Anticommuting sets for the cluster model in a field on a trigonal bipyramid

Each site has a spin ½ with Pauli matrices X, Y, Z, and a string is a product of these. Enclose the lowest eigenvalue E₀ of
  (a) H = −4X₁Z₂Z₃Z₄Z₅ − 4Z₁X₂Z₃Z₄Z₅ − 4Z₁Z₂X₃Z₄Z₅ − 4Z₁Z₂Z₃X₄ − 4Z₁Z₂Z₃X₅ − Y₁ − Y₂ − Y₃ − Y₄ − Y₅
  (b) H = −X₁Z₂Z₃Z₄Z₅ − Z₁X₂Z₃Z₄Z₅ − Z₁Z₂X₃Z₄Z₅ − 2Z₁Z₂Z₃X₄ − 2Z₁Z₂Z₃X₅ − 2X₁ − 2X₂ − 2X₃ − X₄ − X₅

Bounds are rounded outwards (lower ones down, upper ones up). Percentages come from the rounded numbers as printed.

(a) Giving each term its own lowest eigenvalue, E₀ ≥ −25. These terms anticommute:
  X₁Z₂Z₃Z₄Z₅ with Y₁, Y₂, Y₃, Y₄, Y₅
  Z₁X₂Z₃Z₄Z₅ with Y₁, Y₂, Y₃, Y₄, Y₅
  Z₁Z₂X₃Z₄Z₅ with Y₁, Y₂, Y₃, Y₄, Y₅
  Z₁Z₂Z₃X₄ with Y₁, Y₂, Y₃, Y₄
  Z₁Z₂Z₃X₅ with Y₁, Y₂, Y₃, Y₅
A sum Σ aP of mutually anticommuting strings squares to Σ a², so it is at least −√(Σ a²). Splitting the terms into such groups,
  −Y₁ − 4Z₁Z₂Z₃X₄ ≥ −√(1 + 16) = −√17
  −Y₂ − 4Z₁Z₂Z₃X₅ ≥ −√(1 + 16) = −√17
  −Y₃ − 4Z₁Z₂X₃Z₄Z₅ ≥ −√(1 + 16) = −√17
  −Y₄ − 4Z₁X₂Z₃Z₄Z₅ ≥ −√(1 + 16) = −√17
  −4X₁Z₂Z₃Z₄Z₅ − Y₅ ≥ −√(16 + 1) = −√17
and E₀ ≥ −5√17 ≥ −20.6156.

For an upper bound, start from the state with Z₁Z₂Z₃X₄ = Z₁Z₂Z₃X₅ = Z₁Z₂X₃Z₄Z₅ = Z₁X₂Z₃Z₄Z₅ = X₁Z₂Z₃Z₄Z₅ = 1. With c = cos θ and s = sin θ, U = exp(iθG/2) has U†PU = cP + i·sPG if P anticommutes with G. Apply U for
  G = Z₁X₂Z₃X₅, c₁ = 40/41, s₁ = 9/41
Only products of the fixed strings have nonzero means in the starting state, so ⟨X₁Z₂Z₃Z₄Z₅⟩ = ⟨Z₁X₂Z₃Z₄Z₅⟩ = ⟨Z₁Z₂X₃Z₄Z₅⟩ = ⟨Z₁Z₂Z₃X₄⟩ = ⟨Z₁Z₂Z₃X₅⟩ = c₁ = 40/41, ⟨Y₁⟩ = ⟨Y₂⟩ = ⟨Y₃⟩ = s₁ = 9/41, ⟨Y₄⟩ = ⟨Y₅⟩ = 0. This gives ⟨H⟩ = −4·(40/41) − 4·(40/41) − 4·(40/41) − 4·(40/41) − 4·(40/41) − 9/41 − 9/41 − 9/41 = −827/41 ≤ −20.1707.

Hence −20.6156 ≤ E₀ ≤ −20.1707, a gap of 2.2% of the trial energy's depth below the spectrum's mean (at 0). Numerically (uncertified) E₀ ≈ −20.2927, so the lower bound has 73% of the slack.

(b) Term by term, E₀ ≥ −15. These terms anticommute:
  X₁Z₂Z₃Z₄Z₅ with X₂, X₃, X₄, X₅
  Z₁X₂Z₃Z₄Z₅ with X₁, X₃, X₄, X₅
  Z₁Z₂X₃Z₄Z₅ with X₁, X₂, X₄, X₅
  Z₁Z₂Z₃X₄ with X₁, X₂, X₃
  Z₁Z₂Z₃X₅ with X₁, X₂, X₃
Grouping the terms,
  −2X₁ − 2Z₁Z₂Z₃X₄ ≥ −√(4 + 4) = −2√2
  −2X₂ − 2Z₁Z₂Z₃X₅ ≥ −√(4 + 4) = −2√2
  −2X₃ − Z₁X₂Z₃Z₄Z₅ ≥ −√(4 + 1) = −√5
  −X₄ − Z₁Z₂X₃Z₄Z₅ ≥ −√(1 + 1) = −√2
  −X₅ − X₁Z₂Z₃Z₄Z₅ ≥ −√(1 + 1) = −√2
and E₀ ≥ −6√2 − √5 ≥ −10.7214.

Putting a = ⟨P⟩ gives Σ⟨P⟩² ≤ 1 on any such set. These inequalities can be added with weights, even where the sets overlap. The weighted sets
  6 × {Z₁Z₂Z₃X₄, X₂}
  1 × {Z₁Z₂Z₃X₄, X₃}
  6 × {Z₁Z₂Z₃X₅, X₁}
  1 × {Z₁Z₂Z₃X₅, X₃}
  3 × {Z₁Z₂X₃Z₄Z₅, X₅}
  3 × {Z₁X₂Z₃Z₄Z₅, X₃}
  1 × {X₁Z₂Z₃Z₄Z₅, X₃}
  3 × {X₁Z₂Z₃Z₄Z₅, X₄}
add up to 4⟨X₁Z₂Z₃Z₄Z₅⟩² + 3⟨Z₁X₂Z₃Z₄Z₅⟩² + 3⟨Z₁Z₂X₃Z₄Z₅⟩² + 7⟨Z₁Z₂Z₃X₄⟩² + 7⟨Z₁Z₂Z₃X₅⟩² + 6⟨X₁⟩² + 6⟨X₂⟩² + 6⟨X₃⟩² + 3⟨X₄⟩² + 3⟨X₅⟩² ≤ 24. By Cauchy–Schwarz, with each squared coupling divided by its coefficient in that sum,
  ⟨H⟩² ≤ 24·(1/4 + 1/3 + 1/3 + 4/7 + 4/7 + 4/6 + 4/6 + 4/6 + 1/3 + 1/3) = 794/7,
so E₀ ≥ −10.6503.

For an upper bound, start from the state with X₁ = X₂ = X₃ = X₄ = X₅ = 1. Apply U in turn for
  G = Z₁Y₂Z₃X₅, c₁ = 4/5, s₁ = 3/5
  G = X₁Z₂Z₃Z₄Y₅, c₂ = 40/41, s₂ = 9/41
  G = Z₁Z₂X₃Y₄Z₅, c₃ = 40/41, s₃ = 9/41
Then ⟨X₁Z₂Z₃Z₄Z₅⟩ = s₂c₃ = 360/1681, ⟨Z₁X₂Z₃Z₄Z₅⟩ = 0, ⟨Z₁Z₂X₃Z₄Z₅⟩ = c₂s₃ = 360/1681, ⟨Z₁Z₂Z₃X₄⟩ = ⟨Z₁Z₂Z₃X₅⟩ = s₁ = 3/5, ⟨X₁⟩ = c₁c₃ = 32/41, ⟨X₂⟩ = c₁c₂c₃ = 1280/1681, ⟨X₃⟩ = c₁c₂ = 32/41, ⟨X₄⟩ = ⟨X₅⟩ = c₂c₃ = 1600/1681. This gives ⟨H⟩ = −360/1681 − 360/1681 − 2·(3/5) − 2·(3/5) − 2·(32/41) − 2·(1280/1681) − 2·(32/41) − 1600/1681 − 1600/1681 ≤ −9.3767.

Hence −10.6503 ≤ E₀ ≤ −9.3767, a gap of 14% of the trial energy's depth below the spectrum's mean (at 0). Numerically E₀ ≈ −9.5975, so the lower bound has 83% of the slack. In the numerical ground state the sets have Σ⟨P⟩² ≈ 0.93, 0.93, 0.93, 0.93, 0.87, 0.65, 0.65, 0.87. Equality in the bound would need, among other things, ⟨Z₁X₂Z₃Z₄Z₅⟩ ≈ 0.75, ⟨Z₁Z₂X₃Z₄Z₅⟩ ≈ 0.75 and ⟨X₁Z₂Z₃Z₄Z₅⟩ ≈ 0.56, where that state has 0.30, 0.30 and 0.30.